Anharmonic zero-point energy of HHgF

In dimensionless normal coordinates q ∈ ℝ⁴, without rotational and Coriolis terms, model HHgF by H = Σωᵢ(pᵢ² + qᵢ²)/2 + V₃ + V₄ + 3Σqᵢ⁶, with pᵢ = −i∂ᵢ. In cm⁻¹, ω₁ = 2194 (Hg–H stretch), ω₂ = 609 (bend), ω₃ = 609 (bend) and ω₄ = 571 (Hg–F stretch), and

V₃ = −208q₁³ + 220(q₁q₂² + q₁q₃²) − 24(q₂²q₄ + q₃²q₄) − 28q₄³,
V₄ = 26q₁⁴ − 95(q₁²q₂² + q₁²q₃²) + 9.3(q₂⁴ + q₃⁴) + 19q₂²q₃² + 1.9q₄⁴.

These are the leading terms, rounded, of a fit to B3LYP/def2-TZVPP gradients, and the sextic wall is added by hand. Bound the lowest eigenvalue E. All claims are about this model, not about experiment.

Bounds, including any figure marked "at least", are rounded outwards (lower ones down, upper ones up), and the threshold for t is rounded up. Widths and percentages come from the printed numbers.

The wall is needed. Without it, the potential along q = t(−1, 1, 0, 0) is 1401.5t² − 12t³ − 59.7t⁴, negative beyond t = 4.75, so a wave packet moved out there has arbitrarily low energy.

The harmonic ground state has energy 1991.5, plus ¾(26 + 18.6 + 1.9) + ¼(−190 + 19) = −7.875 from V₄ and 22.5 from the wall. So E ≤ 2006.125. At second order, V₃'s mean slopes lower this by 92²/4388 + 66²/1142 = 5.743, and its three-quantum states by 12.527 (4.930 from q₁³). The result, 1987.855, is no bound.

For polynomials Wᵢ(q), ‖(∂ᵢ + Wᵢ)ψ‖² ≥ 0 says that pᵢ² ≥ ∂ᵢWᵢ − Wᵢ². So E ≥ L if the potential plus Σωᵢ(∂ᵢWᵢ − Wᵢ²)/2 − L is a sum of squares. A semidefinite program finds W and Gram matrices of sizes 16, 8, 8 and 3, which are then made exact and checked. The slack is the distance from L to the best upper bound, 1987.27, relative to the 18.9 by which the harmonic state lies above that.

terms in Wᵢ | coefficients | L | slack | time
linear | 8 | 1262.3 | 3840% | 100 ms
linear, and qᵢ², qᵢ³ | 14 | 1624.0 | 1920% | 100 ms
any quadratic (without qᵢ³) | 22 | 1700.9 | 1520% | 100 ms
cubic in qᵢ and one other mode | 42 | 1976.0 | 60% | 200 ms
any cubic | 48 | 1976.2 | 59% | 400 ms

Ritz's method gives E ≤ 1999.84 with up to 2 quanta (15 states), 1987.59 with up to 4 quanta (70 states), 1987.37 with up to 6 quanta (210 states) and 1987.27 with up to 14 quanta (3060 states).

The last certificate's largest terms are

W₁ ≈ 0.993q₁ − 0.092q₁² + 0.058q₂² + 0.058q₃² − 0.052
W₂ ≈ 0.99q₂ + 0.155q₁q₂ − 0.06q₁²q₂ − 0.024q₂q₄ + 0.023q₂³
W₃ ≈ 0.99q₃ + 0.155q₁q₃ − 0.06q₁²q₃ − 0.024q₃q₄ + 0.023q₃³
W₄ ≈ 1.012q₄ − 0.073 − 0.045q₄² + 0.018q₄³ − 0.016q₂²

To first order, −208q₁³ calls for 3·(−208)/6582 = −0.095 as the coefficient of q₁² in W₁; the optimum has −0.092. The dual program is a relaxation: it minimizes the energy over moments of q that obey just these inequalities. The next table gives the fall in L when one Wᵢ alone is kept linear, and uncertified moments for linear W / cubic W / the best Ritz state.

mode | loss | ⟨q⟩ | ⟨q²⟩ | ⟨q⁴⟩
1 (2194) | 260 | −0.173 / 0.038 / 0.038 | 0.824 / 0.525 / 0.515 | 6.31 / 0.82 / 0.80
2 (609) | 5.6 | 0 | 0.959 / 0.508 / 0.495 | 9.06 / 0.80 / 0.72
3 (609) | 5.6 | 0 | 0.959 / 0.508 / 0.495 | 9.06 / 0.80 / 0.72
4 (571) | 11 | 0.112 / 0.106 / 0.099 | 0.545 / 0.499 / 0.489 | 0.93 / 0.75 / 0.70

Of the first row's slack, the second row (one-mode terms) removes 50%, and the fourth (those and pairs of modes) 98.4%. For this model of HHgF, 1976.2 ≤ E ≤ 1987.27, a width of 0.56% of E. The harmonic value 1991.5 is too high by at least 4.2, and the second-order one is too high by at least 0.58. With the wall raised from 3, the same methods give [2003, 2025] (width 22) at 9 and [2075, 2119] (width 44) at 30.

Gaps and ratios use the printed bounds unless stated. Intermediate decimals and uncertified values are each rounded from full precision. The final lower bound is the row 'any cubic', and needs its whole certificate, not just the terms printed.